Effective mass along ∇y from the ground state's density, in a body-centred orthorhombic lattice with space group I2₁2₁2₁

In the infinite continuum, H = −∇² + (∇²√ρ)/√ρ has ground state √ρ, where

ρ = 1 + 0.6 C₁ + 0.5 C₂ − 0.7 C₃
C₁ = sin x cos y
C₂ = sin y cos z
C₃ = cos x cos 2y sin z

The coordinates are the phases of the reciprocal basis vectors, in which ∇² = ∂x² + 0.75∂y² + 1.25∂z². For small k along ∇y the lowest band is φ|k|². Bound φ = m/m*, which is also a mean-field condensate's superfluid fraction at this density.

Bounds and percentage ranges are rounded outwards (lower limits down, upper ones up). Percentages come from the printed numbers.

For periodic u, the state √ρ exp(iκ(y + u)) has energy κ²J, where J = ⟨ρ|∇(y + u)|²⟩ is a mean over the cell. The best u is exact to order κ², so φ = min J/0.75. Subdividing the cell proves 0.07 ≤ ρ ≤ 1.93, so φ ≥ 0.07. By Cauchy–Schwarz, any conserved current also gives a lower bound. A uniform one gives φ ≥ 1/⟨1/ρ⟩ ≥ 0.71, and straight streamlines (Leggett) the mean of each line's harmonic mean, φ ≥ 0.72. At fixed y, ρ averages to 1, so no u(y) improves on φ ≤ 1.

Any u has a residual r = ∇·ρ∇(y + u), and correcting it would lower J by exactly ⟨r (−∇·ρ∇)⁻¹ r⟩. Replacing ρ there by its extremes puts the minimum between J − R/0.07 and J − R/1.93, where R = ⟨r (−∇²)⁻¹ r⟩. These 16 waves are needed, with −∇²f = tf:

wave | t | mean square
f₁ = sin x sin y | 1.75 | 1/4
f₂ = cos y cos z | 2 | 1/4
f₃ = cos x sin 2y sin z | 5.25 | 1/8
f₄ = sin x cos z | 2.25 | 1/4
f₅ = sin 2y | 3 | 1/2
f₆ = sin x cos 2y cos z | 5.25 | 1/8
f₇ = sin 2x sin y sin z | 6 | 1/8
f₈ = cos x cos y sin 2z | 6.75 | 1/8
f₉ = cos 2x sin 2y | 7 | 1/4
f₁₀ = sin 2y cos 2z | 8 | 1/4
f₁₁ = sin 2x sin 3y sin z | 12 | 1/8
f₁₂ = sin 4y | 12 | 1/2
f₁₃ = cos x cos 3y sin 2z | 12.75 | 1/8
f₁₄ = cos 2x sin 4y | 16 | 1/4
f₁₅ = sin 4y cos 2z | 17 | 1/4
f₁₆ = cos 2x sin 4y cos 2z | 21 | 1/8

∇y·∇C₁ = −0.75 f₁, ∇y·∇C₂ = 0.75 f₂ and ∇y·∇C₃ = −1.5 f₃. So u = 0 has r = −0.45 f₁ + 0.375 f₂ + 1.05 f₃ and R = 0.45²×(1/4)/1.75 + 0.375²×(1/4)/2 + 1.05²×(1/8)/5.25 ≈ 0.07276, giving −0.39 ≤ φ ≤ 0.95, which gains nothing from below. Next vary u in f₁, f₂ and f₃.

−∇·(C₁∇f₁) = (3/8) f₅ − (7/8) f₉
−∇·(C₂∇f₁) = (1/2) f₄ − (5/4) f₆
−∇·(C₃∇f₁) = −(5/16) f₇ + (17/16) f₁₁
−∇·(C₁∇f₂) = (5/8) f₄ + (11/8) f₆
−∇·(C₂∇f₂) = (3/8) f₅ + f₁₀
−∇·(C₃∇f₂) = (7/16) f₈ + (19/16) f₁₃
−∇·(C₁∇f₃) = (19/16) f₇ + (31/16) f₁₁
−∇·(C₂∇f₃) = (5/4) f₈ − 2 f₁₃
−∇·(C₃∇f₃) = (3/4) f₁₂ + f₁₄ − (17/16) f₁₅ − (21/16) f₁₆

With coefficients c₁, c₂ and c₃, J = 0.75 + 0.225 c₁ − 0.1875 c₂ − 0.2625 c₃ + 0.4375 c₁² + 0.5 c₂² + 0.65625 c₃². Near its minimum, u = −0.26 f₁ + 0.19 f₂ + 0.2 f₃ has J ≈ 0.677 and
r = 0.005 f₁ − 0.005 f₂ − 0.00625 f₄ + 0.022875 f₅ − 0.31925 f₆ − 0.085625 f₇ − 0.0668125 f₈ − 0.1365 f₉ − 0.095 f₁₀ − 0.425875 f₁₁ + 0.105 f₁₂ + 0.3579375 f₁₃ + 0.14 f₁₄ − 0.14875 f₁₅ − 0.18375 f₁₆.
Then R ≈ 0.00815 (its largest parts being 30% from f₆, 23% from f₁₁ and 15% from f₁₃), so 0.74 ≤ φ ≤ 0.90. The best u has the symmetry of ∇y·∇ρ, and all such waves up to a cutoff give:

symmetrized waves in u | J/0.75 ≤ | φ ≥ | φ ≤ | width/(1 − φ) | time
6 with t ≤ 5.25 | 0.90 | 0.78 | 0.90 | 107% | 1 ms
14 with t ≤ 8 | 0.898 | 0.801 | 0.895 | 84% | 1 ms
32 with t ≤ 14.75 | 0.892 | 0.854 | 0.891 | 33% | 1 ms
71 with t ≤ 24.75 | 0.8891 | 0.8789 | 0.8887 | 8.7% | 2 ms
157 with t ≤ 44 | 0.8882 | 0.8860 | 0.8881 | 1.9% | 4 ms
348 with t ≤ 74 | 0.88792 | 0.88744 | 0.88791 | 0.42% | 10 ms
476 with t ≤ 91.75 | 0.88789 | 0.88767 | 0.88788 | 0.19% | 17 ms

So 1.12627 ≤ m*/m ≤ 1.12655. Second order in ρ − 1 gives 1 − 0.07276/0.75, which is provably too high, by 13% to 14% of 1 − φ. Along ∇x, φ lies in [0.926, 0.927], so that direction is lighter. Along ∇z, φ lies in [0.937, 0.938], so that direction is lighter.

Changing the modulation gives:

ρ | second order | certified φ
1 + 0.3 C₁ + 0.25 C₂ − 0.35 C₃ | 0.976 | [0.975, 0.976]
1 + 0.5 C₂ − 0.7 C₃ | 0.942 | [0.936, 0.937]
1 + 0.6 C₁ − 0.7 C₃ | 0.926 | [0.918, 0.919]
1 + 0.6 C₁ + 0.5 C₂ | 0.938 | [0.932, 0.933]